Which operators carry a lower bound: 6 electrons in 5 orbitals of maleic anhydride

Maleic anhydride (C₄H₂O₃, SMILES O=C1C=CC(=O)O1, with its heavy atoms numbered from the left). Bond lengths in Å: C5–O6 1.19; C5–O7 1.37. We keep 6 electrons in 5 delocalized RHF/6-31G orbitals, named by their main parts, and freeze the other 44. Filled in the mean field: 1 = σ(C5–O7), 2 = p(O7) + π(C5–O6), 3 = p(O7) − π(C5–O6). Empty: 4 = π*(C5–O6), 5 = σ*(C5–O7).

Let a_p and b_p remove an up and a down electron from orbital p, and E_pq = a_p†a_q + b_p†b_q. Then H = Σ h_pq E_pq + ½ Σ (pq|rs) (E_pq E_rs − δ_qr E_ps) is defined by these rounded integrals, with h_pq = h_qp and (pq|rs) = (qp|rs) = (rs|pq). Any others are set to zero. That can drop small repulsion integrals, apart from their mean field, which we add to h. With that and the rounding, this H is only a model of the active space. Energies are in millihartree.
h11 = −3812, h22 = −2895, h33 = −2499, h44 = −2169, h55 = −2509, h15 = 244, h23 = −297, h24 = −1, h34 = 211
(11|11) = 831, (11|22) = 551, (11|33) = 418, (11|44) = 438, (11|55) = 699, (22|22) = 498, (22|33) = 422, (22|44) = 402, (22|55) = 505, (33|33) = 469, (33|44) = 447, (33|55) = 425, (44|44) = 544, (44|55) = 485, (55|55) = 669
(12|12) = 50, (13|13) = 15, (14|14) = 16, (15|15) = 175, (23|23) = 167, (24|24) = 73, (25|25) = 22, (34|34) = 119, (35|35) = 13, (45|45) = 30
(11|15) = −91, (11|23) = 128, (11|24) = 16, (11|34) = −98, (22|15) = −69, (22|23) = 94, (22|24) = −22, (22|34) = −50, (33|15) = −16, (33|23) = −32, (33|24) = −45, (33|34) = 56, (44|15) = 77, (44|23) = −89, (44|24) = 38, (44|34) = 16, (55|15) = −16, (55|23) = 59, (55|24) = 33, (55|34) = −77
(12|13) = 21, (12|14) = 8, (12|25) = −9, (12|35) = −21, (12|45) = 26, (13|14) = −6, (13|25) = −14, (13|35) = −9, (13|45) = 2, (14|25) = 15, (14|35) = −3, (14|45) = 18, (15|23) = −106, (15|24) = 64, (15|34) = 14, (23|24) = −23, (23|34) = −90, (24|34) = −54, (25|35) = 4, (25|45) = 8, (35|45) = −12

E₀ is the lowest energy of this finite-basis H for 6 electrons with total spin 0. ⟨H⟩ is linear in the moments γ_pq = ⟨E_pq⟩ and Γ(pq|rs) = ⟨E_pq E_rs⟩ − δ_qr γ_ps, the spin-free one- and two-electron reduced density matrices (RDMs). As H is real, we can take the state to be real, with γ_pq = γ_qp and Γ(pq|rs) = Γ(rs|pq) = Γ(qp|sr). Minimizing ⟨H⟩ over all values of the moments that meet a chosen set of necessary conditions is a semidefinite program, and gives a lower bound (the variational 2-RDM method, or bootstrap).

Our operators are the excitations E_pq, the triplet excitations M_pq = √6 b_p†a_q, the singlet pairs S_pq = b_q a_p + b_p a_q, the triplet pairs T_pq = √6 a_q a_p, the hole pairs S† and T†, and c_p = √2 a_p and c†. The square roots only clear fractions. Averaging a state over all directions of its spin leaves γ and Γ unchanged, so we always do so, for trial states too. Then γ and Γ determine the averages of our operators' products. Normal ordering gives
⟨E_pq†E_rs⟩ = δ_pr γ_qs + Γ(qp|rs)
⟨M_pq†M_rs⟩ = 3δ_pr γ_qs − Γ(qp|rs) − 2Γ(qs|rp)
⟨S_pq†S_rs⟩ = Γ(pr|qs) + Γ(ps|qr)
⟨T_pq†T_rs⟩ = Γ(pr|qs) − Γ(ps|qr)
For holes, add 2δ_pq w_rs + 2δ_rs w_pq − δ_ps w_rq − δ_rq w_ps to each Γ(pq|rs), where w = δ − γ.

The N-representability conditions that we impose are:
- Sum rules, two for the number of electrons and one for the total spin: R = Σ γ_pp − 6, R_pq = Σ_r Γ(pq|rr) − 5γ_pq and V_pq = Σ_r Γ(pr|rq) + γ_pq are zero.
- Box bounds: 0 ≤ γ_pp ≤ 2, 0 ≤ Γ(pp|qq) ≤ 4, and any other γ is within ±1 and Γ within ±2.
- ⟨A†A⟩ ≥ 0 for each single operator A above.
- The square O†O has ⟨O†O⟩ ≥ 0 for every real combination O of the operators in a chosen basis, so that their moment matrix ⟨A†B⟩ is positive semidefinite. It has a block for each type of operator, and the constant 1 counts as type E. Complete blocks give the P (S, T), Q (S†, T†) and G (E, M) conditions.

This H is small enough to diagonalize, so we do that first. To make a trial state, we take the main kets of the exact lowest state, and optimize and round their amplitudes. This trial state, which we don't normalize, gives an upper bound. In its kets, pq creates the singlet pair a_p†b_q† + a_q†b_p†, and pp creates a_p†b_p†.
ψ = 200|11 22 33⟩ − 27|11 22 44⟩ − 14|22 33 55⟩ − 12|11 23 44⟩ − 11|11 33 44⟩ + 6|11 24 33⟩ − 4|15 24 33⟩ − 3|11 22 34⟩ − 2|11 33 55⟩ + 2|12 33 45⟩ − 2|15 22 34⟩ + 2|22 44 55⟩ + |15 22 44⟩ − |15 23 44⟩ + |22 34 55⟩ + |23 44 55⟩ + |33 44 55⟩
Its energy is U ≈ −11560.820, and its correlation energy, counted from its first ket, is 47. The orbitals hold 1.99, 1.98, 1.96, 0.06 and 0.01 electrons. By the gap we mean U minus the lower bound, and by a gain or loss a rise or fall of the lower bound. We also use E₀ to judge our progress and decide when to stop.

We start with all 111 operators in the basis. The bound is then −11562.147, and the gap is 1.327. Adding the T1 and T2 conditions as well, ⟨O†O + OO†⟩ ≥ 0 for every cubic O, would leave 0.405. The question is which of our operators the bound needs, if we let the gap grow to a limit of about 10. Choices are made before rounding, and ties or very near ties are broken arbitrarily. Gains, losses and computed bounds follow from the rounded gaps, so a very small gain or loss shows as zero. Moments, matrix entries, weights and other diagnostics are each rounded from unrounded values, so they can disagree in the last digits, or show as zero when small. Numbers are computed in floating point unless they are called proved. Proved bounds are rounded outwards, and the windows between them come from the printed numbers, as do percentages. By the minimizer we mean the optimal moments, taken near their analytic centre if they aren't unique.

Leaving aside the smallest blocks:
block | operators | gap without it | gap with no other block
E | 26 | 33.7 | 46.5
M | 25 | 2.634 | 537
S | 15 | 1.888 | 3563
S† | 15 | 5.44 | 2795
T | 10 | 1.327 | 9155
T† | 10 | 2.054 | 9129

The dual solution is a certificate: it writes ⟨H⟩ as the bound plus nonnegative terms, such as weighted squares. A term's slack is its value in ψ, so the slacks add up to the gap and show where the bound, or ψ, falls short. In a tight certificate, an operator's square can therefore have a large weight only if the operator nearly annihilates ψ. A certificate's split into squares isn't unique, so squares that we quote in different places can come from different splits.

These are some of the certificate's main squares:
weight | operator | slack
577 | E15 + 0.32 E44 + 0.25 E24 − 0.7 + … | 0.17
192 | S34† − 0.45 S23† − 0.42 S24† + 0.36 S33† + … | 0.02
88 | M15 + 0.45 M24 + 0.25 M33 + 0.2 M34 + … | 0.14
73 | M34 − 0.38 M24 − 0.19 M44 − 0.17 M43 + … | 0.11
68 | E24 − 0.29 E34 − 0.2 E33 + 0.66 + … | 0.03
56 | E44 + 0.91 E33 + 0.9 E22 − 3.61 + … | 0.03
52 | T25† + 0.6 T14† + 0.49 T35† + … | 0.06
26 | S22† + 0.94 S33† + 0.18 S44† − 0.15 S24† + … | 0.02
Since E15 puts an electron into the nearly full σ(C5–O7), it nearly annihilates ψ, and its square averages to only 0.016 there.
Since S34† puts an electron into the nearly full p(O7) − π(C5–O6), it nearly annihilates ψ, and its square averages to only 0.0017 there.
The operator M24 + 0.6 M34 puts an electron into the combination of orbitals φ2 + 0.6φ3 (where φ_p is orbital p), which already holds 1.99 electrons. So its square averages to only 0.0061 in ψ, against 0.039 for M24 alone.

Losses from leaving out sum rules instead: the R_pp → 0.000; the other R_pq → 0.000; the spin rules → 0.043; all but R → 0.729.

We first remove the whole of blocks T, c and c†, which leaves a gap of 1.327. We then try removing each operator in turn, and drop E11, M11, M12, M22, M23, M32, M45, M54, S12, S13, S14, S15, S25, S35, S45 and T23†, which add little. That leaves a gap of 1.370. From here we remove one operator at a time. Removing an operator is like adding an infinite ε to its diagonal entry in the moment matrix. As ε grows, the bound falls at the rate Z, the operator's diagonal entry in the certificate's Gram matrix. But Z shrinks as other operators take over, at first over the range r = −Z/(dZ/dε). So Zr is a rough guide to the loss. It is usually too low, and far too low if the others can't take over fully. One extra solve gives Z and r for every operator, from the interior-point solver's Hessian on the central path at a barrier weight of gap/200. The first time, we try every removal by solving again. After that we try the four with the least Zr, five at random, and those that lost least when last tried. We take the one that loses least, and the tables show it with a random sample of the others that we tried.

Next we remove these, with the gap after each: M33 → 1.381; E55 → 1.396; E13 → 1.413.

With 72 operators left, the gap is 1.413. We try 10 removals, and show 7.
operator | Z | r | Zr | loss
E23 | 18 | 0.016 | 0.29 | 0.845
M13 | 0.71 | 0.034 | 0.024 | 0.044
M14 | 3.0 | 0.0059 | 0.018 | 0.037
M21 | 1.8 | 0.0082 | 0.015 | 0.020
M53 | 0.0043 | 3.7 | 0.016 | 0.020
S14† | 8.6 | 0.0035 | 0.030 | 0.031
T12† | 62 | 0.0047 | 0.29 | 0.215
We remove M53, which moves an electron from p(O7) − π(C5–O6) to σ*(C5–O7) and flips its spin.

Next we remove these, with the gap after each: M21 → 1.451; M31 → 1.461; M35 → 1.474; M13 → 1.488; M14 → 1.506; M25 → 1.506; M41 → 1.506; M52 → 1.506; S24 → 1.548; S25† → 1.591; T34† → 1.616.

With 60 operators left, the gap is 1.616. We try 10 removals, and show 6.
operator | Z | r | Zr | loss
E25 | 150 | 0.010 | 1.5 | 1.103
E52 | 0.045 | 1.6 | 0.072 | 0.121
E53 | 0.034 | 1.2 | 0.041 | 0.071
S23 | 0.14 | 0.15 | 0.021 | 0.057
S44 | 10 | 0.0037 | 0.037 | 0.629
S14† | 2.1 | 0.0077 | 0.016 | 0.029
We remove S14†, which puts a singlet pair into σ(C5–O7) and π*(C5–O6).
The new minimizer has Γ(13|41) = 0.026 (0.022 in ψ; coefficient −12 in ⟨H⟩, counting every term with this moment) and γ34 = −0.0257 (−0.0228 in ψ; coefficient 422 in ⟨H⟩). For A = S13† and B = S14†,
⟨A†A⟩ = 2 − γ11 − γ33 + Γ(11|33) + Γ(13|31) = 0.0001
⟨A†B⟩ = −γ34 + Γ(11|34) + Γ(13|41) = 0.0044, ⟨B†B⟩ = 2 − γ11 − γ44 + Γ(11|44) + Γ(14|41) = 0.010
So O = A − 0.4B has ⟨O†O⟩ = −0.0018, against 0.0015 in ψ.

Next we remove S23, which leaves a gap of 1.689.

With 58 operators left, the gap is 1.689. We try 14 removals, and show 8.
operator | Z | r | Zr | loss
E35 | 49 | 0.0081 | 0.40 | 1.190
E53 | 0.033 | 1.2 | 0.040 | 0.064
M24 | 33 | 0.021 | 0.69 | 1.74
M55 | 9.3 | 0.020 | 0.19 | 0.520
S22 | 0.042 | 2.3 | 0.10 | 0.164
S15† | 5.3 | 0.0085 | 0.045 | 7.38
T15† | 148 | 0.00027 | 0.040 | 0.306
T24† | 28 | 0.0013 | 0.036 | 0.306
We remove E53, which moves an electron from p(O7) − π(C5–O6) to σ*(C5–O7).

Next we remove S35†, which leaves a gap of 1.827.

With 56 operators left, the gap is 1.827. We try 11 removals, and show 8.
operator | Z | r | Zr | loss
E42 | 2.6 | 1.4 | 3.6 | 12.11
E52 | 0.042 | 1.7 | 0.071 | 0.116
M43 | 2.2 | 1.2 | 2.6 | 0.960
S22 | 0.041 | 2.4 | 0.10 | 0.159
S34 | 1.5 | 0.043 | 0.065 | 0.143
S22† | 62 | 0.020 | 1.2 | 3.82
S44† | 1.7 | 0.79 | 1.3 | 2.31
T15† | 148 | 0.00029 | 0.043 | 0.328
We remove E52, which moves an electron from p(O7) + π(C5–O6) to σ*(C5–O7).
The new minimizer has Γ(25|25) = −0.053 (−0.019 in ψ; coefficient 22 in ⟨H⟩) and Γ(25|52) = −0.0148 (−0.0127 in ψ; coefficient 22 in ⟨H⟩). For A = E25, B = E14 and C = E52,
⟨A†A⟩ = γ55 + Γ(25|52) = 0.0011
⟨A†B⟩ = Γ(14|52) = −0.0017, ⟨B†B⟩ = γ44 + Γ(14|41) = 0.005
⟨A†C⟩ = Γ(25|25) = −0.053, ⟨B†C⟩ = Γ(14|25) = 0.005, ⟨C†C⟩ = γ22 + Γ(25|52) = 1.97
So O = A + 0.3B + 0.03C has ⟨O†O⟩ = −0.00079, against 0.0015 in ψ.

Next we remove these, with the gap after each: S34 → 2.099; E41 → 2.384.

With 53 operators left, the gap is 2.384. We try 13 removals, and show 7.
operator | Z | r | Zr | loss
E25 | 162 | 0.011 | 1.8 | 1.55
E31 | 5.2 | 0.016 | 0.083 | 0.244
E43 | 0.81 | 0.084 | 0.068 | 1.51
S24† | 53 | 0.0095 | 0.50 | 0.95
T15† | 149 | 0.00041 | 0.061 | 0.379
T24† | 29 | 0.0019 | 0.055 | 0.379
T25† | 62 | 0.017 | 1.1 | 0.518
We remove E31, which moves an electron from σ(C5–O7) to p(O7) − π(C5–O6).
The new minimizer has Γ(13|25) = 0.012 (−0.001 in ψ; coefficient −28 in ⟨H⟩). For A = E25, B = E21 and C = E31,
⟨A†A⟩ = γ55 + Γ(25|52) = 0.0009
⟨A†B⟩ = γ15 + Γ(12|25) = −0.0010, ⟨B†B⟩ = γ11 + Γ(12|21) = 0.019
⟨A†C⟩ = Γ(13|25) = 0.0123, ⟨B†C⟩ = Γ(12|31) = −0.023, ⟨C†C⟩ = γ11 + Γ(13|31) = 0.044
So O = A − 0.4B − 0.4C has ⟨O†O⟩ = −0.0054, against 0.0040 in ψ.

With 52 operators left, the gap is 2.628. We try 10 removals, and show 8.
operator | Z | r | Zr | loss
E14 | 24 | 0.014 | 0.34 | 22.65
E45 | 48 | 0.010 | 0.48 | 3.16
M42 | 0.77 | 2.0 | 1.5 | 1.71
M51 | 0.43 | 2.0 | 0.86 | 2.05
S22 | 0.079 | 2.9 | 0.23 | 0.352
S24† | 53 | 0.010 | 0.53 | 0.96
T15† | 147 | 0.00040 | 0.059 | 0.37
T24† | 30 | 0.0018 | 0.054 | 0.37
We remove S22, which takes a singlet pair from p(O7) + π(C5–O6). That makes the constant matter more: its loss rises from 0.333 to 0.48.
The new minimizer has Γ(25|25) = −0.082 (−0.02 in ψ; coefficient 22 in ⟨H⟩), Γ(11|11) = 1.98, Γ(12|12) = 0.01, Γ(15|15) = −0.145, Γ(22|22) = 1.97 and Γ(55|55) = 0.0125. For O = S55 + 0.07 S11 + 0.04 S22,
⟨O†O⟩ = 2Γ(55|55) + 0.0098Γ(11|11) + 0.0032Γ(22|22) + 0.28Γ(15|15) + 0.16Γ(25|25) + 0.0112Γ(12|12) = 0.0250 + 0.0194 + 0.0063 − 0.0406 − 0.0131 + 0.0001 = −0.0029, against 0.0038 in ψ.

Next we remove M55, which leaves a gap of 3.26.

With 50 operators left, the gap is 3.26. We try 18 removals, and show 8.
operator | Z | r | Zr | loss
1 | 672 | 0.00054 | 0.36 | 5.83
E34 | 26 | 0.0026 | 0.068 | 2.82
E43 | 0.85 | 0.10 | 0.085 | 1.66
M44 | 7.6 | 0.054 | 0.41 | 0.77
S33 | 0.11 | 2.5 | 0.28 | 0.65
T15† | 144 | 0.00056 | 0.081 | 0.48
T24† | 28 | 0.0027 | 0.076 | 0.48
T35† | 12 | 0.15 | 1.8 | 57.0
We remove T15†, which puts a triplet pair into σ(C5–O7) and σ*(C5–O7).
The new minimizer has γ44 = 0.069 (0.061 in ψ) and Γ(12|54) = −0.009 (−0.001 in ψ; coefficient 52 in ⟨H⟩). For A = T15† and B = T24†,
⟨A†A⟩ = 6 − 3γ11 − 3γ55 + Γ(11|55) − Γ(15|51) = 0
⟨A†B⟩ = Γ(12|54) − Γ(14|52) = −0.010, ⟨B†B⟩ = 6 − 3γ22 − 3γ44 + Γ(22|44) − Γ(24|42) = 0
So O = A + B has ⟨O†O⟩ = −0.020, against 0.0006 in ψ.

Next we remove T24†, which leaves a gap of 3.74.

With 48 operators left, the gap is 3.74. We try 11 removals, and show 7.
operator | Z | r | Zr | loss
E21 | 21 | 0.010 | 0.21 | 0.45
E33 | 55 | 0.0068 | 0.37 | 2.83
E34 | 25 | 0.0027 | 0.068 | 2.85
E43 | 0.82 | 0.10 | 0.082 | 1.60
M44 | 8.3 | 0.059 | 0.49 | 0.87
S44 | 2.4 | 0.081 | 0.19 | 0.57
S13† | 36 | 0.0042 | 0.15 | 23.88
We remove E21, which moves an electron from σ(C5–O7) to p(O7) + π(C5–O6). That makes the constant matter more: its loss rises from 5.73 to 15.78.
The new minimizer has Γ(12|35) = −0.009 (−0.001 in ψ; coefficient −42 in ⟨H⟩), Γ(12|45) = −0.016 (−0.009 in ψ; coefficient 52 in ⟨H⟩), Γ(35|54) = −0.004 (0.001 in ψ; coefficient −24 in ⟨H⟩), γ11 = 1.983, γ55 = 0.017, Γ(12|21) = −1.965, Γ(35|53) = −0.014 and Γ(45|54) = −0.004. For O = E35 + 0.9 E21 + 0.9 E45,
⟨O†O⟩ = [γ55 + Γ(35|53)] + 0.81[γ11 + Γ(12|21)] + 0.81[γ55 + Γ(45|54)] + 1.8Γ(12|35) + 1.8Γ(35|54) + 1.62Γ(12|45) = 0.003 + 0.015 + 0.011 − 0.016 − 0.007 − 0.026 = −0.020, against 0.012 in ψ.

With 47 operators left, the gap is 4.19. We try 11 removals, and show 6.
operator | Z | r | Zr | loss
E12 | 5.7 | 0.010 | 0.057 | 28.0
E43 | 0.77 | 0.12 | 0.092 | 1.53
M43 | 2.2 | 1.6 | 3.5 | 1.61
S33 | 0.10 | 2.2 | 0.22 | 0.52
S44 | 2.9 | 0.085 | 0.25 | 0.73
T45† | 0.12 | 6.5 | 0.78 | 1.30
We remove S33, which takes a singlet pair from p(O7) − π(C5–O6).
The new minimizer has Γ(35|35) = −0.095 (0.00 in ψ; coefficient 13 in ⟨H⟩), Γ(45|45) = −0.007 (0.001 in ψ; coefficient 30 in ⟨H⟩), Γ(14|14) = −0.05 (0.00 in ψ; coefficient 16 in ⟨H⟩), Γ(11|11) = 1.98, Γ(13|13) = 0.02, Γ(15|15) = −0.151, Γ(33|33) = 1.94, Γ(34|34) = −0.27, Γ(44|44) = 0.060 and Γ(55|55) = 0.014. For O = S55 + 0.6 S44 + 0.1 S11 + 0.1 S33,
⟨O†O⟩ = 2Γ(55|55) + 0.72Γ(44|44) + 0.02Γ(11|11) + 0.02Γ(33|33) + 2.4Γ(45|45) + 0.4Γ(15|15) + 0.4Γ(35|35) + 0.24Γ(14|14) + 0.24Γ(34|34) + 0.04Γ(13|13) = 0.150 (diagonal) − 0.191 (cross terms) = −0.041, against 0.023 in ψ.

Next we remove S44, which leaves a gap of 5.12.

With 45 operators left, the gap is 5.12. We try 10 removals, and show 8.
operator | Z | r | Zr | loss
E25 | 104 | 0.0010 | 0.10 | 1.75
E43 | 1.3 | 0.11 | 0.14 | 1.87
M44 | 11 | 0.045 | 0.50 | 0.66
M51 | 0.59 | 1.9 | 1.1 | 2.08
S11 | 0.12 | 0.66 | 0.079 | 0.09
S55 | 17 | 0.0058 | 0.10 | 0.09
S22† | 64 | 0.052 | 3.3 | 147.6
S33† | 50 | 0.065 | 3.3 | 96.0
We remove S11, which takes a singlet pair from σ(C5–O7).
The new minimizer has Γ(15|15) = −0.153 (−0.139 in ψ; coefficient 175 in ⟨H⟩), Γ(55|55) = 0.0090 (0.0101 in ψ) and Γ(11|11) = 1.98. For O = S55 + 0.08 S11,
⟨O†O⟩ = 2Γ(55|55) + 0.0128Γ(11|11) + 0.32Γ(15|15) = 0.0180 + 0.0253 − 0.0490 = −0.0057, against 0.00093 in ψ.

Next we remove these, with the gap after each: S55 → 5.21; M44 → 5.78.

With 42 operators left, the gap is 5.78. We try 11 removals, and show 8.
operator | Z | r | Zr | loss
E25 | 96 | 0.0016 | 0.15 | 1.23
E32 | 31 | 0.11 | 3.4 | 83.5
M24 | 8.2 | 0.015 | 0.12 | 1.07
M34 | 39 | 0.021 | 0.82 | 1.79
M42 | 0.33 | 1.4 | 0.46 | 1.06
M43 | 1.0 | 0.52 | 0.52 | 0.83
S13† | 50 | 0.0051 | 0.26 | 42.7
S34† | 88 | 0.0084 | 0.74 | 35.4
We remove M43, which moves an electron from p(O7) − π(C5–O6) to π*(C5–O6) and flips its spin.
The new minimizer has Γ(14|35) = 0.15 (0.02 in ψ; coefficient −6 in ⟨H⟩). For A = M15, B = M34, C = M43 and D = M51,
⟨A†A⟩ = 3γ55 − 2Γ(11|55) − Γ(15|51) = 0.046
⟨A†B⟩ = −2Γ(13|45) − Γ(15|43) = −0.034, ⟨B†B⟩ = 3γ44 − 2Γ(33|44) − Γ(34|43) = 0.127
⟨A†C⟩ = −2Γ(14|35) − Γ(15|34) = −0.255, ⟨B†C⟩ = −3Γ(34|34) = 0.818, ⟨C†C⟩ = 3γ33 − 2Γ(33|44) − Γ(34|43) = 5.77
⟨A†D⟩ = −3Γ(15|15) = 0.49, ⟨B†D⟩ = −2Γ(14|35) − Γ(15|34) = −0.25, ⟨C†D⟩ = −2Γ(13|45) − Γ(15|43) = −0.03, ⟨D†D⟩ = 3γ11 − 2Γ(11|55) − Γ(15|51) = 5.93
So O = A − 0.9B + 0.2C − 0.1D has ⟨O†O⟩ = −0.038, against 0.066 in ψ.

Next we remove M42, which leaves a gap of 7.21.

With 40 operators left, the gap is 7.21. We try 9 removals, and show 6.
operator | Z | r | Zr | loss
E12 | 14 | 0.016 | 0.22 | 28.1
E25 | 81 | 0.0012 | 0.10 | 1.12
E51 | 5.5 | 1.8 | 10 | 16.32
M24 | 6.3 | 0.032 | 0.20 | 0.90
S15† | 30 | 0.026 | 0.78 | 400
S33† | 84 | 0.095 | 8.0 | 109.5
We remove M24, which moves an electron from π*(C5–O6) to p(O7) + π(C5–O6) and flips its spin.
The new minimizer has Γ(12|45) = 0.000 (−0.009 in ψ; coefficient 52 in ⟨H⟩) and Γ(15|15) = −0.173 (−0.139 in ψ; coefficient 175 in ⟨H⟩). For A = M15, B = M24 and C = M51,
⟨A†A⟩ = 3γ55 − 2Γ(11|55) − Γ(15|51) = 0.046
⟨A†B⟩ = −2Γ(12|45) − Γ(15|42) = −0.016, ⟨B†B⟩ = 3γ44 − 2Γ(22|44) − Γ(24|42) = 0.043
⟨A†C⟩ = −3Γ(15|15) = 0.52, ⟨B†C⟩ = −2Γ(14|25) − Γ(15|24) = 0.21, ⟨C†C⟩ = 3γ11 − 2Γ(11|55) − Γ(15|51) = 5.92
So O = A + 0.6B − 0.1C has ⟨O†O⟩ = −0.028, against 0.022 in ψ.

Next we remove M34, which leaves a gap of 8.84.

With 38 operators left, the gap is 8.84. We try 12 removals, and show 5.
operator | Z | r | Zr | loss
E25 | 79 | 0.0016 | 0.13 | 0.91
E43 | 4.8 | 0.54 | 2.6 | 7.69
M15 | 54 | 0.019 | 1.0 | 0.43
S11† | 129 | 0.034 | 4.4 | 345
T45† | 0.15 | 4.8 | 0.72 | 0.97
We remove M15, which moves an electron from σ*(C5–O7) to σ(C5–O7) and flips its spin.
The new minimizer has Γ(15|15) = −0.19 (−0.14 in ψ; coefficient 175 in ⟨H⟩). For A = M15 and B = M51,
⟨A†A⟩ = 3γ55 − 2Γ(11|55) − Γ(15|51) = 0.041
⟨A†B⟩ = −3Γ(15|15) = 0.565, ⟨B†B⟩ = 3γ11 − 2Γ(11|55) − Γ(15|51) = 5.92
So O = A − 0.1B has ⟨O†O⟩ = −0.013, against 0.0061 in ψ.

Next we remove M51, which leaves a gap of 9.27.

Every removal that we try now would take the gap past our limit, so we stop. A check of all the removals shows that the cheapest, of T45†, would raise it to 10.22. We end with these 36 operators, for which the bound is −11570.09 and the gap is 9.27:
Block E: all but E11, E13, E21, E31, E41, E52, E53 and E55
Block S†: all but S14†, S25† and S35†
Block T†: all but T15†, T23†, T24† and T34†

Losses don't add. Two operators that can stand in for each other lose more together than the sum, and two that need each other lose less. We try a random 40 of the 449 pairs that share an orbital or a block. These are the three that lose most relative to the sum, the two that lose least, and three more at random:
A | B | without A | without B | without both
E12 | T12† | 28.1 | 90.4 | 119.7
E14 | S13† | 25.1 | 72.2 | 107.1
E24 | E42 | 18.92 | 14.25 | 43.7
E24 | T25† | 18.92 | 86.8 | 317
E33 | E43 | 7.97 | 8.19 | 39.9
E35 | E45 | 109.2 | 108.4 | 156.4
E45 | S24† | 108.4 | 32.1 | 245.3
S12† | S13† | 87.5 | 72.2 | 87.8

The sum-of-squares certificate for the conditions that we chose, rounded to rational numbers and verified in exact arithmetic, proves E₀ ≥ −11570.09. These are some of its main squares:
weight | operator | slack
476 | E15 − 0.24 E23 − 0.23 E32 + 0.32 + … | 1.2
190 | S11† − 0.22 S15† + 0.1 S55† + 0.07 S22† + … | 0.8
189 | E34 + 0.46 E44 + 0.39 E33 − 1.02 + … | 0.5
154 | E24 + 0.23 E44 − 0.15 E32 − 0.25 + … | 0.3
63 | S33† + 0.39 S34† + 0.14 S44† − 0.08 S15† + … | 0.2
61 | E23 − 0.96 E44 − 0.66 E22 + 2.29 + … | 0.4
To see why S11† and S55† go together, note that S11†|22 33 55⟩ = S55†|11 22 33⟩. These kets have amplitudes −14 and 200 in ψ, so they cancel in S11† + 0.07 S55†. Its square averages to 0.00017 in ψ, against 0.020 for S11† alone.

With the trial state, we have proved −11570.09 ≤ E₀ ≤ −11560.82, a window of 9.27, or 20% of ψ's correlation energy. Our earlier diagonalization gave E₀ ≈ −11561.22, so the lower bound is off by 8.87 and the upper by 0.40.